Charge transfer with four strictly correlated electrons on 11 sites of a triangular lattice

A finite lattice model has four electrons, at most one per site. Along two unit vectors at 60°, the sites are A (1,0), B (2,0), C (0,1), D (1,1), E (0,2), F (7,0), G (6,1), H (7,1), J (7,2), K (5,3), L (6,3):

   A B         F
  C D         G H
   E             J
              K L

The Coulomb pair energy 100/r is rounded to w = 100, 58, 50, 38, 22, 20, 19, 19, 18, 17, 16, 16, 15, 14, 14, 13 at squared distances r² = 1, 3, 4, 7, 21, 25, 27, 28, 31, 36, 37, 39, 43, 49, 52, 57. For 0 ≤ x ≤ 0.6 the mean occupations are ρ = A 0.5, B 0.4, C 0.7 − x, D 0.4, E x, F 0.3, G x, H 0.3, J 0.4, K 0.4, L 0.6 − x. A plan is a mixture of configurations (lists of occupied sites) with these means, and V(x) is the least mean repulsion of any plan.

The pair energies are
    B   C   D   E  F   G   H   J  K   L
A 100 100 100  58 17  18  15  14 16  14
B      58 100  50 20  22  18  16 19  16
C         100 100 15  17  14  13 16  14
D             100 18  20  17  15 19  16
E                 16  18  15  14 18  15
F                    100 100  50 38  38
G                        100  58 58  50
H                            100 50  58
J                                58 100
K                                   100

Lower bounds. For a potential u on the sites, let c be the least of repulsion minus summed u over the 330 configurations. Averaging over a plan gives V(x) ≥ c + Σ u_i ρ_i(x), a line of slope u_E + u_G − u_C − u_L. Each u below is optimal at the stated x, and a configuration that attains c is in brackets.
1. At x = 0, u = (54, 17, 52, 57, 12, 0, 15, 17, 23, 12, 16) has c = 198 − 122 = 76 (ACFL) and Σuρ = 121.7 − 41x, so V ≥ 197.7 − 41x.
2. At x = 0.6, u = (18, 16, 16, 56, 11, 42, 58, 51, 7, 6, 0) has c = 208 − 122 = 86 (ADFK) and Σuρ = 82.1 + 53x, so V ≥ 168.1 + 53x.
3. Lines 1 and 2 cross at x ≈ 0.31, where u = (24, 21, 22, 61, 16, 0, 15, 9, 14, 12, 7) has c = 208 − 97 = 111 (ADFK) and Σuρ = 77.5 + 2x, so V ≥ 188.5 + 2x.
4. Lines 1 and 3 cross at x ≈ 0.21, where u = (24, 21, 22, 61, 16, 0, 15, 17, 22, 12, 15) has c = 203 − 100 = 103 (ADFL) and Σuρ = 87.9 − 6x, so V ≥ 190.9 − 6x.
5. Lines 1 and 4 cross at x ≈ 0.19, where u = (48, 12, 46, 52, 7, 0, 15, 17, 22, 12, 15) has c = 211 − 123 = 88 (ACHK) and Σuρ = 109.5 − 39x, so V ≥ 197.5 − 39x.

Upper bounds. At both ends, and wherever the highest line changes, a plan attains it:
x = 0: 0.3 ADJK + 0.3 BCHL + 0.1 ACFL + 0.1 ACJK + 0.1 BCFL + 0.1 CDFL costs 0.3·222 + 0.3·178 + 0.1·198 + 0.1·217 + 0.1·161 + 0.1·201 = 197.7.
Lines 1 and 5, x = 0.2/2 = 0.1: 0.3 ADJK + 0.2 BCFL + 0.2 BCHL + 0.1 ACHK + 0.1 AEGJ + 0.1 CDFL costs 0.3·222 + 0.2·161 + 0.2·178 + 0.1·211 + 0.1·180 + 0.1·201 = 193.6.
Lines 5 and 4, x = 6.6/33 = 0.2: 0.2 ADJK + 0.2 AEGJ + 0.2 BCHK + 0.1 ADFL + 0.1 BCFL + 0.1 BCHL + 0.1 CDFL costs 0.2·222 + 0.2·180 + 0.2·175 + 0.1·203 + 0.1·161 + 0.1·178 + 0.1·201 = 189.7.
Lines 4 and 3, x = 2.4/8 = 0.3: 0.3 BCHK + 0.2 ADFL + 0.2 AEGJ + 0.1 ADJK + 0.1 BEFL + 0.1 CDGJ costs 0.3·175 + 0.2·203 + 0.2·180 + 0.1·222 + 0.1·155 + 0.1·223 = 189.1.
Lines 3 and 2, x = 20.4/51 = 0.4: 0.2 AEGJ + 0.2 BCHK + 0.2 BEFL + 0.1 ADFK + 0.1 ADGJ + 0.1 ADHK + 0.1 CDGJ costs 0.2·180 + 0.2·175 + 0.2·155 + 0.1·208 + 0.1·225 + 0.1·217 + 0.1·223 = 189.3.
x = 0.6: 0.3 ADFK + 0.3 BEGJ + 0.2 AEGH + 0.1 BEHK + 0.1 CDGJ costs 0.3·208 + 0.3·178 + 0.2·224 + 0.1·170 + 0.1·223 = 199.9.
Mixing neighbouring plans attains it in between, so V is exact throughout. Its greatest sag below its end-to-end chord is 9.87, and relative to that the largest gap was 44% with 2 lines, 7.0% with 3 and 1.9% with 4.

At a kink two potentials are optimal, so their difference stops a combination of counts n from fluctuating:
x | slope | in every optimal plan
0.1 | −41 → −39 | 6n(AC) + 5n(BDE) + n(JL) = 12, and also n(ACJL) = 2
0.2 | −39 → −6 | 3n(BDE) − 8n(AC) = −5
0.3 | −6 → 2 | n(HJL) = 1
0.4 | 2 → 53 | 49n(G) + 48n(FH) + n(BDE) − n(JL) = 49, and also n(FGH) = 1
For any bias b between 2 and 53, V(x) − bx is least at x = 0.4.